The equation of state of the t–Jz model on a chain with four-rings and five sites per cell

Spin-½ electrons move on an infinite one-dimensional lattice with sites A, B, C, D and E in each cell, and the operators c are projected so that no site is doubly occupied. Each cell's bonds, with the far end's cell offset in brackets, are of four types:
  α: A–C, B–D
  β: A–D
  γ: B–C
  δ: B–E, E–C(1)
Coordination numbers are 2 for A, D and E, and 3 for B and C.

  H = Σ_bonds [−t T_ij + Jz(Sᶻ_i Sᶻ_j − (1/4) n_i n_j)],

with T_ij = Σ_σ (c†_iσ c_jσ + h.c.), n_i = n_i↑ + n_i↓ and S_i the spin at i. Here t = 1 and Jz = 0.4. Let e(n) be the ground-state energy per site at n electrons per site. What do bounds on it prove about the chemical potential, the charge gap at n = 1/5 and phase separation?

Bounds are rounded outwards (lower ones down, upper ones up). Percentages come from the printed numbers.

Lower bounds come from Anderson's argument. In a symmetry-averaged state equivalent terms have equal means, so one cell of H − μ Σ n_i has the same mean as any cluster operator h with the same total coefficient for each type of term. That mean is at least the lowest level of h over all particle numbers. The equivalent sites are A ~ D and B ~ C. The coefficients are optimized on the sites A0 B0 C0 D0 E0, and then on A0 B0 C0 D0 E0 A1 B1 C1 D1, there with T_ij and S_i·S_j allowed on further pairs, in 3 s a point. Sites are named by position, so B1 is site B of cell 1. Upper bounds are from matrix-product states of bond dimension up to 56. The gap between the two is given relative to the energy that the upper bound gains over uncorrelated sites, filled at random.

At n = 1/5, with sites numbered from 1 as listed, the coefficients on five sites, at μ = −1.55, round to
  h = −1.14 T_13 − 0.86 T_24 − T_14 − T_23 − 2 T_25 + 0.4 Sᶻ_1 Sᶻ_3 + 0.4 Sᶻ_2 Sᶻ_4 + 0.4 Sᶻ_1 Sᶻ_4 + 0.4 Sᶻ_2 Sᶻ_3 + 0.8 Sᶻ_2 Sᶻ_5 − 0.11 n_1 n_3 − 0.09 n_2 n_4 − 0.1 n_1 n_4 − 0.1 n_2 n_3 − 0.2 n_2 n_5 + 1.76 n_1 + 1.34 n_4 + 2.26 n_2 + 0.84 n_3 + 1.55 n_5.
With 0, 1, 2, … electrons the lowest levels are about 0.00, −0.931, −0.923, 0.32, 2.85, 6.55. The proved minimum gives e ≥ [−0.9312 − 1.55]/5 ≥ −0.4963.

The table's other lower bounds, including all those on 9 sites, come from separate certificates that are not shown. Unless stated otherwise, what follows uses the better lower bound in each row. Each certificate holds at every density, as a line of slope μ below e(n).
n | lower bound, 5 sites | lower bound, 9 sites | upper bound | uncorrelated sites | gap | the better bound's line
1/10 | −0.2482 | −0.2482 | −0.2418 | −0.0012 | 2.7% | −0.0001 − 2.481n
1/5 | −0.4963 | −0.4632 | −0.4557 | −0.0048 | 1.7% | −0.0456 − 2.088n
3/10 | −0.6453 | −0.6128 | −0.6013 | −0.0108 | 1.9% | −0.215 − 1.326n
2/5 | −0.7741 | −0.7221 | −0.7136 | −0.0192 | 1.2% | −0.3377 − 0.961n
1/2 | −0.7964 | −0.7630 | −0.7449 | −0.0300 | 2.5% | −0.7875 + 0.049n
3/5 | −0.7844 | −0.7389 | −0.7289 | −0.0432 | 1.5% | −1.0857 + 0.578n
4/5 | −0.5995 | −0.5664 | −0.5576 | −0.0768 | 1.8% | −1.6736 + 1.384n
Exactly, e(0) = 0.

Since e is convex, its slopes on either side of n lie between those of any chords to a lower and a higher density. The best chords give:
  n = 1/10: μ ≥ (−0.2482 − 0)/0.1 ≥ −2.49 and μ ≤ (−0.4557 + 0.2482)/0.1 ≤ −2.07
  n = 1/5: μ ≥ (−0.4632 + 0.2418)/0.1 ≥ −2.22 and μ ≤ (−0.6013 + 0.4632)/0.1 ≤ −1.38
  n = 3/10: μ ≥ (−0.6128 + 0.4557)/0.1 ≥ −1.58 and μ ≤ (−0.7136 + 0.6128)/0.1 ≤ −1.00
  n = 2/5: μ ≥ (−0.7221 + 0.6013)/0.1 ≥ −1.21 and μ ≤ (−0.7449 + 0.7221)/0.1 ≤ −0.22
  n = 1/2: μ ≥ (−0.7630 + 0.7136)/0.1 ≥ −0.50 and μ ≤ (−0.7289 + 0.7630)/0.1 ≤ 0.35
  n = 3/5: μ ≥ (−0.7389 + 0.7449)/0.1 ≥ 0.06 and μ ≤ (−0.5576 + 0.7389)/0.2 ≤ 0.91
  n = 4/5: μ ≥ (−0.5664 + 0.7289)/0.2 ≥ 0.81
The charge gap at n = 1/5, the jump of the slope, is at most −1.38 + 2.22 = 0.84. Chords cannot show that it is positive.

If two densities coexist, e is linear between them. That rules out these pairs, and any that enclose them:
  0 and 1/5: mixed with weights 1/2 and 1/2, they have energy at least −0.2316, but e(1/10) ≤ −0.2418;
  1/10 and 3/10: mixed with weights 1/2 and 1/2, they have energy at least −0.4305, but e(1/5) ≤ −0.4557;
  1/5 and 2/5: mixed with weights 1/2 and 1/2, they have energy at least −0.5927, but e(3/10) ≤ −0.6013;
  3/10 and 1/2: mixed with weights 1/2 and 1/2, they have energy at least −0.6879, but e(2/5) ≤ −0.7136;
  2/5 and 3/5: mixed with weights 1/2 and 1/2, they have energy at least −0.7305, but e(1/2) ≤ −0.7449;
  1/2 and 4/5: mixed with weights 2/3 and 1/3, they have energy at least −0.6975, but e(3/5) ≤ −0.7289.

At a given μ the density minimizes e − μn. A line a + sn and a trial value Φ of e − μn then require a + (s − μ)n ≤ Φ.
  At μ = −1.7 the state with n = 1/5 reaches −0.1157, so n ≥ (−0.1157 + 0.0456)/(−2.088 + 1.7) ≥ 0.18 and n ≤ (−0.1157 + 0.2150)/(−1.326 + 1.7) ≤ 0.27.
  At μ = −0.9 the state with n = 2/5 reaches −0.3536, so n ≥ (−0.3536 + 0.2150)/(−1.326 + 0.9) ≥ 0.32 and n ≤ (−0.3536 + 0.7875)/(0.049 + 0.9) ≤ 0.46.
  At μ = −0.2 the state with n = 1/2 reaches −0.6449, so n ≥ (−0.6449 + 0.3377)/(−0.961 + 0.2) ≥ 0.40 and n ≤ (−0.6449 + 1.0857)/(0.578 + 0.2) ≤ 0.57.
  At μ = 0.6 the state with n = 3/5 reaches −1.0889, so n ≥ (−1.0889 + 0.7875)/(0.049 − 0.6) ≥ 0.54 and n ≤ (−1.0889 + 1.6736)/(1.384 − 0.6) ≤ 0.75.